Local energies of the domain-wall-conserving Ising chain

Each site n ∈ ℤ has a spin ½, with Pauli matrices Xₙ, Yₙ, Zₙ, and

H = Σₙ [−Xₙ + ZₙXₙ₊₁Zₙ₊₂ + ZₙZₙ₊₁ − Zₙ].

Bound the ground-state energy per site, e, by Barta's inequality with Jastrow functions.

Bounds are rounded outwards (lower ones down, upper ones and ⟨H⟩ up), but a fraction's decimal after ≈ is rounded to the nearest. Gaps come from the printed bounds.

No off-diagonal element in the z basis is positive. The ground state is then nonnegative, so for any ψ > 0, e is an average of the local energy Hψ/ψ per site over configurations, and at least its minimum.

For ψ = 1 the local energy is 0 on the repeated pattern ↑, 2 on ↓, −1 on ↑↓, −2 on ↑↑↓, −4/3 on ↑↓↓ and −1.5 on ↑↑↑↓, and a search of all patterns finds nothing lower than −2.

For ψ = Πₙ u^((1/2) Zₙ) v^((1/2) ZₙZₙ₊₂), lowering Zₙ multiplies ψ by u⁻¹ v^(−Zₙ₋₂ − Zₙ₊₂) (with the values before the move).

pattern | local energy | at u = 9/7, v = 9/10
↑ | 0 | 0.0000
↓ | 2 | 2.0000
↑↓ | −1 | −1.0000
↑↑↓ | −2/3 − (4/3)u⁻¹ | −1.7037
↑↓↓ | −(4/3)u | −1.7143
↑↑↓↓ | −u⁻¹v² − uv² | −1.6714

Each piece of the local energy depends on at most five consecutive spins, so a configuration is a path through overlapping words, and the lowest is a cycle. The table shows a few, including the lowest from a search of them all, the pattern ↑↓↓, so e ≥ −12/7 ≈ −1.7143.

For ψ = Πₙ u^((1/2) Zₙ) v^((1/2) ZₙZₙ₊₂) w^((1/2) ZₙZₙ₊₃), lowering Zₙ multiplies ψ by u⁻¹ v^(−Zₙ₋₂ − Zₙ₊₂) w^(−Zₙ₋₃ − Zₙ₊₃).

pattern | local energy | at u = 4/3, v = 11/13, w = 16/15
↑ | 0 | 0.0000
↓ | 2 | 2.0000
↑↓ | −1 | −1.0000
↑↑↓ | −2/3 − (4/3)u⁻¹w⁻² | −1.5456
↑↓↓ | −(4/3)uw⁻² | −1.5625
↑↑↑↓ | −0.5 − u⁻¹v⁻² | −1.5475
↑↑↑↓↑↓↓↑↑↓↑↑↓↓↑↓ | −0.375 − 0.25(u⁻¹v⁻²w² + u⁻¹ + u⁻¹v²w⁻² + uw² + uv²w⁻²) | −1.5675

With words of seven spins, the search finds no cycle below the pattern ↑↑↑↓↑↓↓↑↑↓↑↑↓↓↑↓, so e ≥ −1.5675.

A matrix-product state of bond dimension 32 gives e ≤ −1.487. Each row below optimizes one factor for every product of z components of its type. The factors printed above were simplified, so a row of the same type can do better. A gap is the distance to −1.487 as a fraction of |e| ≈ 1.487.

products | factors | e ≥ | gap | some lowest patterns | ⟨H⟩ in ψ | time
one site | 1 | −2 | 34% | ↑↑↓↓ | −0.99999 | 0.01 s
pairs, distance ≤ 1 | 2 | −2 | 34% | ↑↑↓↓ | −0.99999 | 0.01 s
pairs, distance ≤ 2 | 3 | −1.708 | 15% | ↑↑↓, ↑↓↓, ↑↑↓↓ | −1.175 | 0.01 s
pairs, distance ≤ 3 | 4 | −1.564 | 5.2% | ↑↑↓, ↑↓↓, ↑↑↑↓ | −1.227 | 0.02 s
pairs, distance ≤ 4 | 5 | −1.563 | 5.1% | ↑↑↓, ↑↓↓, ↑↑↑↓ | −1.223 | 0.02 s
pairs, distance ≤ 5 | 6 | −1.559 | 4.8% | ↑↑↓, ↑↓↓ | −1.219 | 0.06 s
pairs, distance ≤ 6 | 7 | −1.555 | 4.6% | ↑↓↓ | not computed | 0.1 s
degree ≤ 4, distance ≤ 4 | 15 | −1.547 | 4.0% | ↑↑↓, ↑↑↑↓↑↓, ↑↑↓↑↓↓ | −1.209 | 0.2 s
degree ≤ 4, distance ≤ 5 | 26 | −1.536 | 3.3% | ↑↑↓, ↑↓↓, ↑↑↑↓↓ | −1.130 | 0.4 s

So local energies and that state give −1.536 ≤ e ≤ −1.487. The lower bound comes from the optimized factors of the row “degree ≤ 4, distance ≤ 5”, by a separate certificate that is not printed. For comparison, locally translation-invariant density matrices on six spins give e ≥ −1.536 (0.2 s).